Magnetization steps of spins 1 on a square prism

All 8 sites have spin s = 1. H = Σ J Sᵢ·Sⱼ over 12 bonds:
J = 4 on 1–2, 1–4, 2–3, 3–4, 5–6, 5–8, 6–7, 7–8
J = 1 on 1–5, 2–6, 3–7, 4–8
Bound the lowest energy E(S) of each total spin. With M the total Sᶻ, which M are provably the ground state's in H − hM?

Bounds on E(S) are rounded outwards (lower ones down, upper ones up). Gaps, steps and percentages come from the printed numbers.

The polarized state has E(8) = 8×4 + 4×1 = 36. A magnon Σ uᵢS⁻ᵢ lowers this by ε if εuᵢ = Σⱼ J sⱼ(uᵢ − uⱼ). Here Σⱼ J sⱼ is 9 on every site, which leads to ε(ε − 2)(ε − 8)²(ε − 10)²(ε − 16)(ε − 18) = 0. The largest ε is 18. With each spin split into 2s spins 1/2, magnons are bosons whose hard cores and SᶻSᶻ repulsion (J > 0) only raise the energy, so E(8 − k) ≥ 36 − 18k, and ε is the saturation field. A mode with this ε has u = 1 on {1,3,6,8} and −1 on {2,4,5,7}.

For S = 6, split H − 14M into solvable pieces, whose minima add up to a lower bound. S(A) sums the spins on the sites A, and a ⊗ b → c gives the sizes of two spins and of their sum. M′ is a piece's own M:
  S₁·S₅ − 2M′ is least at 1 ⊗ 1 → 1: −1 − 2×1 = −3; likewise S₂·S₆, S₃·S₇ and S₄·S₈
  4 S(1,3)·S(2,4) − 12M′ is least at 2 ⊗ 2 → 2: 4×(−3) − 12×2 = −36; likewise S(5,7)·S(6,8)
The pieces' fields total 12 + 2 = 14 on every site. The sum is −4×3 − 2×36 = −84, so at M = S, E(S) ≥ −84 + 14S.

A moment bound minimizes ⟨H⟩ requiring only ⟨O†O⟩ ≥ 0 for spin polynomials O of a given degree (at degree 3, scalars and vectors on connected sites), and that S² acts as S(S+1) in the moments used. From degree 2 it also uses two facts about a sector's lowest state: ⟨[H, Sᵢ·Sⱼ×Sₖ]⟩ = 0, and ⟨[O, [H, O]]⟩ ≥ 0 for O = Σ c Sᵢ·Sⱼ. At S = 6 the sizes are 5 (<0.1 s), 49 (<0.1 s) and 208 (0.2 s) moments. Certified bounds on E(S), with the pieces retuned for each S:
S | multiplets | magnons ≥ | pieces ≥ | degree 1 ≥ | degree 2 ≥ | degree 3 ≥ | trial ≤
7 | 7 | 18.000 | 18.000 | −9.001 | 17.304 | 17.999 | 18.000
6 | 28 | 0.000 | 0.000 | −24.751 | 0.853 | 1.439 | 1.473
5 | 76 | −18.000 | −13.500 | −38.251 | −13.345 | −12.710 | −12.482
4 | 154 | −36.000 | −27.000 | −49.501 | −25.265 | −24.632 | −24.505
3 | 238 | −54.000 | −36.000 | −58.501 | −34.885 | −34.312 | −34.083
2 | 280 | −72.000 | −45.000 | −65.251 | −42.186 | −41.720 | −41.577
1 | 232 | −90.000 | −49.000 | −69.751 | −47.132 | −46.790 | −46.599
0 | 91 | −108.000 | −52.000 | −72.001 | −49.620 | −49.467 | −49.459

Relative to the spectrum's width, about 36 + 49.459 = 85.459, the worst gaps to the trial energies are 69% for magnons (at S = 0), 4.0% for pieces (at S = 2), 32% for degree 1 (at S = 7), 1.0% for degree 2 (at S = 5) and 0.27% for degree 3 (at S = 3).

M = S is lowest wherever its trial energy − hS is below the lower bound − hS′ of every other spin S′. That proves these steps below saturation:
  M = 0 between h = 0 and −46.79 + 49.459 = 2.669
  M = 1 between h = −46.599 + 49.467 = 2.868 and −41.72 + 46.599 = 4.879
  M = 2 between h = −41.577 + 46.79 = 5.213 and −34.312 + 41.577 = 7.265
  M = 3 between h = −34.083 + 41.72 = 7.637 and −24.632 + 34.083 = 9.451
  M = 4 between h = −24.505 + 34.312 = 9.807 and −12.71 + 24.505 = 11.795
  M = 5 between h = −12.482 + 24.632 = 12.15 and 1.439 + 12.482 = 13.921
  M = 6 between h = 1.473 + 12.71 = 14.183 and 18 − 1.473 = 16.527
  M = 7 between h = 18 − 1.439 = 16.561 and 36 − 18 = 18
The widest of these, at M = 0, spans 15% of the saturation field. The graph is bipartite, so Lieb–Mattis gives S = 0 at h = 0 without any numerics.